Weighted clusters for the spin-1 bilinear-biquadratic model on an eight-coordinated hexagonal net, J = (1, 1), b = 0.8

Spins 1 sit on an infinite eight-coordinated hexagonal net. Its 3D cell has three sites (A1 to A3), and A2(1,0,0) is A2 shifted by (1,0,0) cells. Each cell's twelve bonds form two symmetry classes:
class 1, J₁ = 1: A1–A2, A1–A2(1,0,0), A1–A3, A1–A3(0,−1,0), A2–A3, A2–A3(−1,−1,0) (making sheets)
class 2, J₂ = 1: A1–A2(1,1,1), A1–A2(1,1,−1), A1–A3(1,0,1), A1–A3(1,0,−1), A2–A3(0,−1,1), A2–A3(0,−1,−1) (making one-dimensional strands)
H = Σ J [Sᵢ·Sⱼ + b (Sᵢ·Sⱼ)²] counts each bond once, with b = 0.8 and ħ = 1. Bound the ground-state energy per site, e.

Bounds are rounded outwards (lower ones down, upper ones up). Unless stated otherwise, gaps and percentages come from the printed numbers.

Let c₁, c₂ be the means of ⟨S·S⟩ over each class and q₁, q₂ those of ⟨(S·S)²⟩ over each class. Then e = 2c₁ + 2c₂ + 1.6 q₁ + 1.6 q₂. One bond has S·S = −2, −1, 1 at total spin 0, 1, 2, with levels 1.2, −0.2, 1.8. Term by term, e ≥ −4 × 0.2 = −0.8000.

Any state bounds e from above. These repeat a unit along the given cell vectors, perhaps with commuting or disjoint gates on top, so that interval arithmetic can evaluate them on the infinite lattice.
optimized unit | repeated by | e ≤
twelve unentangled spins | (1,2,0) (1,0,1) (0,0,2) | 2.7869
one 9-site and one 3-site cluster | (1,1,−3) (1,0,0) (0,1,1) | 2.6271
one 9-site and one 3-site cluster joined by four 3-site gates | (1,1,−3) (1,0,0) (0,1,1) | 2.5196

For Anderson's cluster bound, spread one cell's total couplings, 6 for c₁, 6 for c₂, 4.8 for q₁ and 4.8 for q₂, over the matching terms in a cluster, to make an operator W. Averaged over its symmetry copies, ⟨W⟩ = 3e in the ground state, so e ≥ λ/3 for its lowest eigenvalue λ. The weights can be tuned, and other terms added with weights that cancel over equivalent places, since neither changes that average. These are five of 35 clusters tried with tuned weights, each the best trade-off of bound and simplicity in its size range, except IV, picked as a weaker contrast:
I, A1 with two of its eight neighbours and two further sites: A1, A2, A3(0,−1,0), A1(−1,−1,1), A1(−1,−1,−1)
II, A1 with five of its eight neighbours: A1, A3, A2, A2(1,0,0), A2(1,1,1), A2(1,1,−1)
III, A1 with six of its eight neighbours and one further site: A1, A3, A2, A3(0,−1,0), A2(1,0,0), A2(1,1,1), A2(1,1,−1), A3(1,0,0)
IV, a class-2 square with four of its 23 neighbours: A1, A3(1,0,1), A2(1,1,0), A3(1,0,−1), A2(1,0,0), A1(1,1,0), A3(0,−1,0), A3(1,1,0)
V, a class-1 bond with eight of its 13 neighbours: A1, A2, A3, A3(0,−1,0), A2(1,0,0), A1(−1,0,0), A1(−1,−1,1), A1(−1,−1,−1), A3(0,−1,1), A3(0,−1,−1)

The table has certified lower bounds on e, with the number of free weights in brackets. The gap is from a row's best bound to the best trial state's energy, relative to 1.7471, that state's depth below the infinite-temperature energy 64/15.
cluster | sites | bonds by class | equal weights | tuned weights | added pair terms | added four-site terms | gap | seconds
I | 5 | 2+4 | 1.0819 | none free | none free | none free | 82% | <0.1
II | 6 | 4+2 | 0.8655 | 1.2750 (6) | none free | none free | 71% | 0.1
III | 8 | 7+4 | 1.1017 | 1.5952 (14) | 1.6071 (20) | 1.6102 (32) | 52% | 3
IV | 8 | 6+4 | 0.8860 | 1.0738 (4) | none free | none free | 83% | 0.4
V | 10 | 7+6 | 1.4628 | 1.7382 (16) | 1.7704 (34) | not run | 43% | 29
On V, tuned weights close 26% of the gap from 1.4628 and added pair terms 3.0%. The 6 sites of II beat the 8 of IV by 0.2012.

Number the sites of III from 1 to 8. Each row's terms share its weight evenly.
for | terms | equal weight | mean in a ground state of that W | tuned weight
c₁ | 1–2 | 6/7 | −0.504 | 1.442
c₁ | 1–3 | 6/7 | −0.504 | 1.442
c₁ | 1–4 | 6/7 | −0.644 | 1.442
c₁ | 1–5 | 6/7 | −0.624 | 1.417
c₁ | 2–3 | 6/7 | −1.000 | 0.089
c₁ | 4–5 | 6/7 | −0.993 | 0.064
c₁ | 5–8 | 6/7 | −0.516 | 0.104
c₂ | 1–6, 1–7 | 3 | −0.432 | 4.686
c₂ | 6–8, 7–8 | 3 | −0.829 | 1.314
q₁ | 1–2 | 24/35 | 1.233 | 1.194
q₁ | 1–3 | 24/35 | 1.233 | 1.194
q₁ | 1–4 | 24/35 | 1.178 | 1.194
q₁ | 1–5 | 24/35 | 1.198 | 1.22
q₁ | 2–3 | 24/35 | 1.000 | −0.007
q₁ | 4–5 | 24/35 | 1.009 | −0.013
q₁ | 5–8 | 24/35 | 1.260 | 0.018
q₂ | 1–6, 1–7 | 2.4 | 1.251 | 3.538
q₂ | 6–8, 7–8 | 2.4 | 1.095 | 1.262
Equal weights let c₁ be −1.000 on 2–3 but −0.504 on the equivalent 1–2. Tuning gives these two terms the weights 0.089 and 1.4, and both means become −0.491 in a mixture of the tuned W's lowest states. For total Sᶻ = 0, 1, 2, 3, 4, W's lowest levels are 4.7849, 4.7849, 4.7849, 4.7850, 4.7850, and no other sector goes below the least of them. With these rounded weights, interval Cholesky factorization proves W ≥ 4.7848, so e ≥ 1.5949. The table's 1.5952 comes from a separate certificate, with the weights tuned to seven decimals.

That optimum still tells apart operators that the lattice makes equivalent. Added terms equalize the sets (a), (b) and (c) in turn, each the best of up to four tried, using five of the six further free weights.
set | added terms | mean just before its turn | weight
(a) | S·S on 2–4 | 0.304 | 0.051
(a) | S·S on 3–5 | 0.297 | 0.028
(a) | S·S on 4–8 | −0.347 | −0.079
(b) | (S·S)² on 2–4 | 1.355 | 0.043
(b) | (S·S)² on 3–5 | 1.351 | 0.023
(b) | (S·S)² on 4–8 | 1.185 | −0.066
(c) | S·S on 1–8 | 0.568 | −0.028
(c) | S·S on 3–4 | 0.669 | 0.028
The 18 earlier weights are now 1.466, 1.399, 1.435, 1.432, 0.069, 0.062, 0.137, 4.685, 1.315, 1.207, 1.143, 1.156, 1.235, −0.016, −0.015, 0.09, 3.526, 1.274. With this rounding, W ≥ 4.8193, so e ≥ 1.6064, a gain of 0.0115. With unrounded weights, the three steps bring 77%, 18% and 5% of the gain. The table's 1.6071 comes from a separate certificate, with all 20 free weights tuned to seven decimals.

The best lower bound is the table's entry for V with added pair terms, whose certificate isn't printed. So 1.7704 ≤ e ≤ 2.5196, which is 0.2673 to 1.0165 below the unentangled state's 2.7869.
uncertified mean | optimum of cluster V | best trial state | difference × coefficient in e
c₁ | −0.6531 | −0.5625 | 0.1812
c₂ | −0.6356 | −0.4608 | 0.3496
q₁ | 1.2587 | 1.3610 | 0.1637
q₂ | 1.4586 | 1.4929 | 0.0549
The last column adds up to 0.7494, which differs from cluster V's gap of 0.7492 owing to rounding.

Retuning cluster III, without added terms, at other values of b gives these bounds, beside its uncertified means:
b | e ≥ | c₁ | c₂ | q₁ | q₂
0.2 | −2.3177 | −0.61 | −1.33 | 1.57 | 2.33
0.4 | −0.8142 | −0.62 | −1.22 | 1.49 | 2.09
0.6 | 0.5201 | −0.62 | −0.95 | 1.37 | 1.67
1 | 2.5464 | −0.43 | −0.61 | 1.19 | 1.13
1.2 | 3.4511 | −0.35 | −0.55 | 1.10 | 1.09
1.6 | 5.1624 | −0.31 | −0.47 | 1.05 | 1.05
Used as a trial state at another b, the original ground state has energy e + (2q₁ + 2q₂)(b − 0.8), which can't be below that row's bound. Since e ≤ 2.5196, b = 0.2 gives 2q₁ + 2q₂ ≤ (−2.3177 − 2.5196)/(−0.6) ≤ 8.063.